Is there a gap in a qutrit chain with the moves 01 ↔ 10 and 12 ↔ 21?

Each site of an infinite chain has the states |0⟩, |1⟩, |2⟩, and H = Σhᵢ, where hᵢ acts on 2 consecutive sites as P₁ + P₂ + (1/2)P₃, with orthogonal projectors on
P₁: 3|01⟩ − 2|10⟩
P₂: |12⟩ + 3|21⟩
P₃: the span of |02⟩, |20⟩
Bound Δ, the infimum of the positive spectrum over all finite defects and domain walls between zero-energy states.

All bounds are rounded outwards (lower ones down, upper ones up). The percentage after “at least” comes from the printed bounds, and is rounded down.

The moves conserve the counts N(1) and N(2). Up to period 3, the repeating patterns on which no term acts are 0, 1 and 2.

Upper bounds. H maps a finite defect in such patterns only to other shapes and positions of it, and any positive level among these is at least Δ (z is the Bloch phase per step, tried at ±1). A search of hundreds of defects for low levels gave these examples:
- …000 222… cannot move. On it H = 1/2.
- …111 2 111… only hops, in steps of 1. On it 10H = 10 + 3z + 3z⁻¹. At z = −1 this is 2/5.
- …000 1 000… only hops, in steps of 1. On it 13H = 13 − 6z − 6z⁻¹. At z = 1 this is 1/13.

On 3 sites, h₁+h₂ splits the strings on which it acts into connected classes:
001 010 100 (and 1 more with this spectrum): [[9,−6,0], [−6,13,−6], [0,−6,4]]/13, eigenvalues 0, 7/13, 19/13
002 (and 3 more with this spectrum): 1/2
012 021 102: [[103,39,−60], [39,182,0], [−60,0,105]]/130, characteristic polynomial 520x³ − 1560x² + 1340x − 273, eigenvalues 0.295, 1.13, 1.58
020 (and 1 more with this spectrum): 1
112 121 211 (and 1 more with this spectrum): [[1,3,0], [3,10,3], [0,3,9]]/10, eigenvalues 0, 7/10, 13/10
120 201 210: [[78,0,39], [0,155,−60], [39,−60,157]]/130, characteristic polynomial 520x³ − 1560x² + 1340x − 327, eigenvalues 0.423, 0.872, 1.70

Lower bounds. Let εₘ be the least nonzero level of m consecutive terms with open ends. Terms more than 1 apart commute, so their products are ≥ 0, and ‖h‖ ≤ 1. Squaring the block and adding its translates, as Knabe did, then gives Δ ≥ (mεₘ − 1)/(m − 1), which no length below makes positive. Gosset and Mozgunov's weights j(m + 1 − j) on the terms give (ε₇ − 1/12) at m = 7. A semidefinite program also finds a γ for which H² − γH splits into positive m-term pieces and positive distant products, so Δ ≥ γ.
m | largest matrix | εₘ ≥ | in the class of | Gosset–Mozgunov | unknowns in the program | γ | seconds
2 | 3 | 0.2951 | 012 | none | 4 | 0.0769230 | 0.03
3 | 6 | 0.2135 | 0112 | none | – | not run | 0.01
4 | 10 | 0.1719 | 01112 | none | – | not run | 0.03
5 | 20 | 0.1474 | 011112 | 0.00496 | – | not run | 0.06
6 | 35 | 0.1317 | 0111112 | 0.0254 | – | not run | 0.1
7 | 70 | 0.1208 | 01111112 | 0.0374 | – | not run | 0.4

A short certificate, checked exactly, is M = {h₁,h₂} + ΣᵢΣ_P aᵢ(P) g(P) Pᵢ ≥ 0, where h = Σg(P) P:
projector | g | a₁, a₂ | g − Σa
P₁ | 1 | 6/13, 6/13 | 1/13
P₂ | 1 | 1/2, 11/26 | 1/13
P₃ | 1/2 | 0, 11/26 | 1/13
The anticommutators have total weight 1 at distance 1, as in H², and farther terms commute and have products ≥ 0. So the translates of M add up to at most H² − (1/13)H, and Δ ≥ 1/13. On each class of connected states on which a term acts, M is
001 010 100 (and 1 more with this spectrum): [[54,−90,36], [−90,150,−60], [36,−60,24]]/169, eigenvalues 0 (×2), 228/169
002 (and 1 more with this spectrum): 11/52
012 021 102: [[1691,1638,−1656], [1638,4329,−468], [−1656,−468,2235]]/3380, eigenvalues 0.0133, 0.787, 1.64
020 (and 1 more with this spectrum): 37/52
022 (and 1 more with this spectrum): 0
112 121 211 (and 1 more with this spectrum): [[55,204,117], [204,794,546], [117,546,585]]/1300, characteristic polynomial x(65000x² − 71700x + 7189), eigenvalues 0, 0.112, 0.992
120 201 210: [[1222,−468,1326], [−468,3420,−2904], [1326,−2904,3873]]/3380, eigenvalues 0.0820, 0.408, 2.03

The certificate meets the last defect's level, so Δ = 1/13 exactly. The level ε₇ exceeds Δ by at least 57%.